Ground-state energy of soft matter in the plane with the flat-topped repulsion exp(−(r/2)⁶)

Identical classical particles lie in the plane at mean density 1, with the pair energy v(r) = exp(−(r/2)⁶). They may coincide. Bound e₀, the infimum of the energy per particle e over all periodic configurations, with any cell and any number of particles in it.

Bounds are rounded outwards (lower ones down, upper ones up). Unless stated otherwise, gaps come from the printed bounds.

Poisson summation gives, for any smooth and rapidly falling radial h,
e = [ĥ(0) − h(0)]/2 + ½ Σ n (v − h)(r) + ½ Σ m ĥ(k),
where n is the mean number of partners at distance r, m ≥ 0 is the Bragg intensity at |k| > 0 (1 for each reciprocal vector of a lattice), and transforms use exp(−2πik·x). The first term is Cohn and Kumar's bound if h ≤ v and ĥ ≥ 0. Numerically v̂(0) = 11.22, and v̂ dips to −0.98 at k = 0.42, so h = v isn't allowed. The triangular crystal has its first Bragg shell at 1.075, and putting that at the dip would take (1.075/0.42)² = 6.6 particles per site.

The best trial crystal from a wider scan, and four of its rivals, with each pair on a site costing v(0) = 1. Both v and e use the unrounded r, and e covers all shells, with the tail bounded.
crystal | per site | first three r (n) on other sites | v(r) | e, at most
triangular | 6 | 2.632 (36), 4.559 (36), 5.264 (36) | 0.00554, <10⁻¹², <10⁻¹² | 2.5997
triangular | 5 | 2.403 (30), 4.162 (30), 4.806 (30) | 0.0494, <10⁻¹², <10⁻¹² | 2.742
square | 6 | 2.449 (24), 3.464 (24), 4.899 (24) | 0.0342, 1.9×10⁻¹², <10⁻¹² | 2.911
triangular | 7 | 2.843 (42), 4.924 (42), 5.686 (42) | 0.000261, <10⁻¹², <10⁻¹² | 3.006
square | 7 | 2.646 (28), 3.742 (28), 5.292 (28) | 0.00470, <10⁻¹², <10⁻¹² | 3.066
Thick alternating slabs of two crystals do better: triangular with 6 per site (volume 0.95 per particle, e ≤ 2.7092) and triangular with 5 per site (volume 1.1 per particle, e ≤ 2.2741). The lever rule gives them 2/3 and 1/3 of the particles, so e₀ ≤ 2.5642.

A certificate of degree 3. With x = 0.2πr² and y = πk²/0.2, the transform takes x, x², x³ times e⁻ˣ to 1 − y, 2 − 4y + y², 6 − 18y + 9y² − y³ times 0.2^(−1) e⁻ʸ. So
h = (0.999 + 0.0833x + 0.303x² − 0.082x³) e⁻ˣ has
ĥ = 0.2^(−1) (1.1963 + 0.1807y − 0.435y² + 0.082y³) e⁻ʸ.
Interval arithmetic proves h ≤ v and ĥ ≥ 0. It's nearly tight at r = 0 (v = 1.000, h = 0.9990), r = 2.57 (v = 0.01109, h = 0.01107) and k = 0.46 (ĥ = 0.00040). With ĥ(0) = 5.9815 it gives e₀ ≥ 2.491.

Higher degrees, verified in the same way, with the best of five widths. Gaps are relative to the upper bound. The shells (uncertified) are the first with a weight over 0.001 in the relaxed optimum, the cheapest n, m ≥ 0 that obey Poisson's formula to that degree. No configuration need have them.
degree | x/πr² | r (n) | k (m) | lower bound | gap | seconds (for that width)
3 | 0.2 | 0 (4.58), 2.566 (35.5) | 0.46 (6.32) | 2.4948 | 2.7% | 0.04
7 | 0.2 | 0 (4.61), 2.548 (33.9), 4.593 (58.4) | 0.454 (6.04), 0.814 (9.63) | 2.5404 | 0.93% | 0.07
15 | 0.25 | 0 (4.61), 2.546 (33.7), 4.42 (35) | 0.454 (6), 0.787 (6.15) | 2.5455 | 0.73% | 0.09
27 | 0.25 | 0 (4.61), 2.546 (33.7), 4.41 (33.7) | 0.453 (6), 0.786 (6) | 2.5456 | 0.73% | 0.2
Degree 41 gave no better verified bound. So 2.5456 ≤ e₀ ≤ 2.5642.

The gap, from unrounded values, shell by shell in the best trial state (within a slab, m is multiplied by its density):
crystal, per site | shell | n or m | share of gap
triangular, 6 | r = 0 | 5 | under 0.1%
triangular, 6 | r = 2.566 | 36 | 8.9%
triangular, 6 | k = 0.45 | 6.32 | 2.2%
triangular, 6 | k = 0.78 | 6.32 | 0.1%
triangular, 5 | r = 0 | 4 | under 0.1%
triangular, 5 | r = 2.52 | 30 | 7.6%
triangular, 5 | k = 0.458 | 5.45 | 1.7%
triangular, 5 | k = 0.794 | 5.45 | 0.1%
The density difference between the slabs, which is intensity near k = 0, supplies 79.0%. Farther shells supply 0.4%.

The last h also proves e₀ ≥ 3.0456ρ − 0.5 at every density ρ. If no two particles are closer than r₀, h ≤ v is only needed beyond it, and degree 41 gives e ≥ 2.5484 for r₀ = 0.05, e ≥ 2.5569 for r₀ = 0.1 and e ≥ 2.6603 for r₀ = 0.2. So no configuration that keeps all particles 0.2 apart can reach e₀.